Quantum free energy of a double well with a promoting mode at T = 1/3

With ħ and Boltzmann's constant 1, H = (p_x² + p_y²)/2 + V on the whole plane, and V = −(1/2)x² + (9/2)y² + (1/4)(x² − (1/4)y)² + (1/2)x⁴. Bound F = −T ln Z, where Z = tr e^(−H/T).

Bounds are rounded outwards (lower ones down, upper ones up), and the gaps between them come from the printed numbers, unless stated otherwise.

Expanded, V = (3/4)x⁴ − (1/8)x²y − (1/2)x² + (289/64)y².

Take a Gaussian state centred at 0 with covariances [1/3, 0; 0, 1/6] in position and [4/5, 0; 0, 3/2] in momentum. By Wick, ⟨x⁴⟩ = 1/3, ⟨x²y⟩ = 0, ⟨x²⟩ = 1/3 and ⟨y²⟩ = 1/6, so ⟨H⟩ = 23/20 + 1/4 − 1/6 + 289/384 = 1271/640. The covariances' product has eigenvalues (n + ½)² = 1/4, 4/15, and those Bose occupations give the entropy S = Σ[(n + 1)ln(n + 1) − n ln n] ≈ 0.0839. Any state has ⟨H⟩ − TS ≥ F (Gibbs–Bogoliubov), so F ≤ 1.9580.

Oscillator states |n,m⟩ of frequencies 3/2 and 3 have ⟨H⟩ = (1/2)n² + (11/12)n + (577/192)m + 251/128, whose lowest values are 1.961, 3.378, 4.966, 5.794, 6.383, 7.971. By Peierls's inequality their Boltzmann factors sum to at most Z, so all those with n, m ≤ 17 together give F ≤ 1.9562.

From below, V = (2/5)x² + (9/2)y² − (3/40)y − 27/100 + P with P = (1/4)(x² − (1/4)y − 3/5)² + (1/2)(x² − 3/5)² ≥ 0. Dropping P lowers every level, and leaves a harmonic well with floor −173/640 at (0, 1/120) and ω² = 4/5, 9. The floor plus Σ T ln(2 sinh(ω/2T)), about −0.27031 + 0.42362 + 1.49996, gives F ≥ 1.6532.

Golden–Thompson, tr e^(A+B) ≤ tr e^A e^B, puts F above its classical value: Z ≤ (T/2π) ∫e^(−V/T). The first factor is 0.05305, and interval arithmetic puts the integral at most 1.0865, so F ≥ 0.9511.

Jensen's inequality for paths about their centroid (Feynman–Hibbs) smears V with variance 1/(12T) = 1/4 into (3/4)x⁴ − (1/8)x²y + (5/8)x² + (289/64)y² − (1/32)y + 293/256. The same formula then bounds Z from below, with an integral of at least 0.01642, so F ≤ 2.3486.

Another split, picked for its gap in a larger basis, is V = (5/2)x² + (9/2)y² − (1/4)y − 3 + P with P = (1/4)(x² − (1/4)y − 2)² + (1/2)(x² − 2)². Now keep P, and let Π project on the harmonic well's states of few quanta. The levels of ΠHΠ bound F from above. Replacing P by the smaller PΠ(ΠPΠ)⁻¹ΠP (Bazley–Fox) bounds it from below, and changes only finitely many harmonic levels, so the rest sum exactly. Gaps are relative to the estimated mean energy above V's minimum, Δ ≈ 2.05.
quanta | states | F ≥ | F ≤ | gap/Δ | time
1 | 3 | 1.883 | 2.057 | 8.5% | <0.01 s
2 | 6 | 1.9306 | 1.9362 | 0.27% | <0.01 s
4 | 15 | 1.9316 | 1.9334 | 0.088% | <0.01 s
6 | 28 | 1.93185 | 1.93200 | 0.0073% | 0.02 s
8 | 45 | 1.931879 | 1.931898 | 0.00093% | 0.02 s
12 | 91 | 1.9318816 | 1.9318820 | 2.0×10⁻⁵% | 0.06 s
With 15 states the first levels lie in [1.938, 1.940], [3.25, 3.28], [4.940, 4.944], [5.19, 5.27], [6.26, 6.29], [7.44, 7.58]. With the first split, 45 states would leave an unrounded gap of 0.28% of Δ.

These are the bounds on F over a range of temperatures, with each simple method's parameters chosen anew.
T | harmonic: F ≥ | classical: F ≥ | 91 states | Gaussian: F ≤ | Peierls: F ≤ | Hibbs: F ≤
2/3 | 1.490 | 1.189 | [1.840, 1.841] | 1.884 | 1.877 | 1.932
1/3 | 1.653 | 0.951 | [1.931, 1.932] | 1.958 | 1.957 | 2.349
1/6 | 1.676 | 0.638 | [1.938, 1.939] | 1.961 | 1.961 | 3.460
1/12 | 1.676 | 0.384 | [1.938, 1.939] | 1.961 | 1.961 | 6.858